Bounds on BHeH⁶⁺ (line, R = 1 bohr) carried over from other molecules

Two electrons move in the continuum around fixed nuclei: He, B and H lie on a line in that order, with spacing R, where R = 1. In atomic units Ĥ = h₁ + h₂ + 1/r₁₂, with h = −∇²/2 − 2/r_He − 5/r_B − 1/r_H. Energies omit the nuclear repulsion, 5/1 + 10/1 + 2/2 = 16. The point group is C∞v, of whose rotations about the z axis only multiples of 45° are used to sort the states. How well do certified results for other charges and sizes bound the energy E of its lowest singlet and triplet, with no new integral?

Bounds are rounded outwards (lower ones down, upper ones up), with L/κ and its weighted sum rounded down. Percentages come from the printed numbers.

Let another molecule have the certified lower bound L, and fit on some of these centres when enlarged κ times. Scaling gives κT − ΣZ/r + 1/r₁₂ ≥ L/κ with its charges Z, where T is the kinetic energy. From a library of solved molecules of comparable charge and size, a linear program picks some, with weights w that use no more repulsion than Ĥ has (Σw ≤ 1), and leave a share t = 1 − Σwκ ≥ 0 of T. If charges totalling z are still missing, they and tT are bounded like a hydrogenic atom, which costs z²/t for singlets and 5z²/(8t) for triplets. Then E is at least Σ wL/κ less that cost. Each row names a molecule, its charges and the centres that it is put on, and κ is the first two centres' distance here over that in the molecule (rounded up if irrational).

singlets of diatomics | L | κ | Z at He | Z at B | Z at H | L/κ | w
BLi⁶⁺ (5, 3) on B, He | −28.180 | 1/1 = 1 | 3 | 5 | 0 | −28.180 | 2/3
BLi⁶⁺ (5, 3) on B, H | −28.180 | 1/1 = 1 | 0 | 5 | 3 | −28.180 | 1/3
weighted sum |  | 1 | 2 | 5 | 1 | −28.1800 | 1

No charge is missing, so E ≥ −28.1800.

singlets of up to three centres | L | κ | Z at He | Z at B | Z at H | L/κ | w
BH₂⁵⁺ (1, 5, 1) on He, B, H | −26.035 | 1/1 = 1 | 1 | 5 | 1 | −26.035 | 0.2
LiHe₂⁵⁺ (2, 3, 2) on He, B, H | −11.304 | 1/2 = 0.5 | 2 | 3 | 2 | −22.608 | 0.2
CHeH⁷⁺ (2, 6, 1) on He, B, H | −39.932 | 1/0.8 = 1.25 | 2 | 6 | 1 | −31.946 | 0.4
BLi⁶⁺ (5, 3) on B, He | −28.180 | 1/1 = 1 | 3 | 5 | 0 | −28.180 | 0.2
weighted sum |  | 1 | 2 | 5 | 1 | −28.1430 | 1

No charge is missing, so E ≥ −28.1430. From above, the library's best singlet trial function for this shape, that of BH₂⁵⁺ (1, 5, 1) on He, B, H, with κ = 1, has T ≤ 22.026, 1/r₁₂ ≤ 2.814 and Σ1/r ≥ 2.005 at He/H and 9.372 at B, so E ≤ 22.026 + (2.814 − 3·2.005 − 5·9.372) ≤ −28.035.

triplets of diatomics | L | κ | Z at He | Z at B | Z at H | L/κ | w
BLi⁶⁺ (5, 3) on B, He | −23.838 | 1/1 = 1 | 3 | 5 | 0 | −23.838 | 2/3
BLi⁶⁺ (5, 3) on B, H | −23.838 | 1/1 = 1 | 0 | 5 | 3 | −23.838 | 1/3
weighted sum |  | 1 | 2 | 5 | 1 | −23.8380 | 1

No charge is missing, so E ≥ −23.8380.

triplets of up to three centres | L | κ | Z at He | Z at B | Z at H | L/κ | w
BeHe₂⁶⁺ (2, 4, 2) on He, B, H | −15.470 | 1/1.5 = 2/3 | 2 | 4 | 2 | −23.205 | 0.225
BeHe₂⁶⁺ (2, 4, 2) on He, B, H | −17.894 | 1/1 = 1 | 2 | 4 | 2 | −17.894 | 0.025
CHeH⁷⁺ (2, 6, 1) on He, B, H | −29.814 | 1/0.8 = 1.25 | 2 | 6 | 1 | −23.852 | 0.5
BeHe⁴⁺ (4, 2) on B, He | −13.829 | 1/1.25 = 0.8 | 2 | 4 | 0 | −17.287 | 0.25
weighted sum |  | 1 | 2 | 5 | 1 | −21.9163 | 1

No charge is missing, so E ≥ −21.9163. From above, the library's best triplet trial function for this shape, that of CHeH⁷⁺ (2, 6, 1) on He, B, H, with κ = 1.25, has T ≤ 23.405, 1/r₁₂ ≤ 1.319 and Σ1/r ≥ 3.767 at He, 7.491 at B and 2.055 at H, so E ≤ 23.405/1.25² + (1.319 − 2·3.767 − 5·7.491 − 2.055)/1.25 ≤ −21.600.

Solving this system directly shows the losses. In brackets is each bound's distance from the direct upper bound, relative to the ionization energy (the ion's ground energy, from a separate trial function, less this level's upper bound: −15.508 + 28.056 = 12.548 for ¹Σ⁺, −15.508 + 21.671 = 6.163 for ³Σ⁺):

spin | direct enclosure | direct, without electron repulsion | carried lower bounds | carried upper bound
singlet | [−28.0561702, −28.0561132] | −31.022 (24%) | −28.1800 (0.99%), −28.1430 (0.69%) | −28.035 (0.17%)
triplet | [−21.672088, −21.671788] | −22.774 (18%) | −23.8380 (35%), −21.9163 (4.0%) | −21.600 (1.2%)

The carried bounds alone put the triplet at least 6.1187 above the singlet.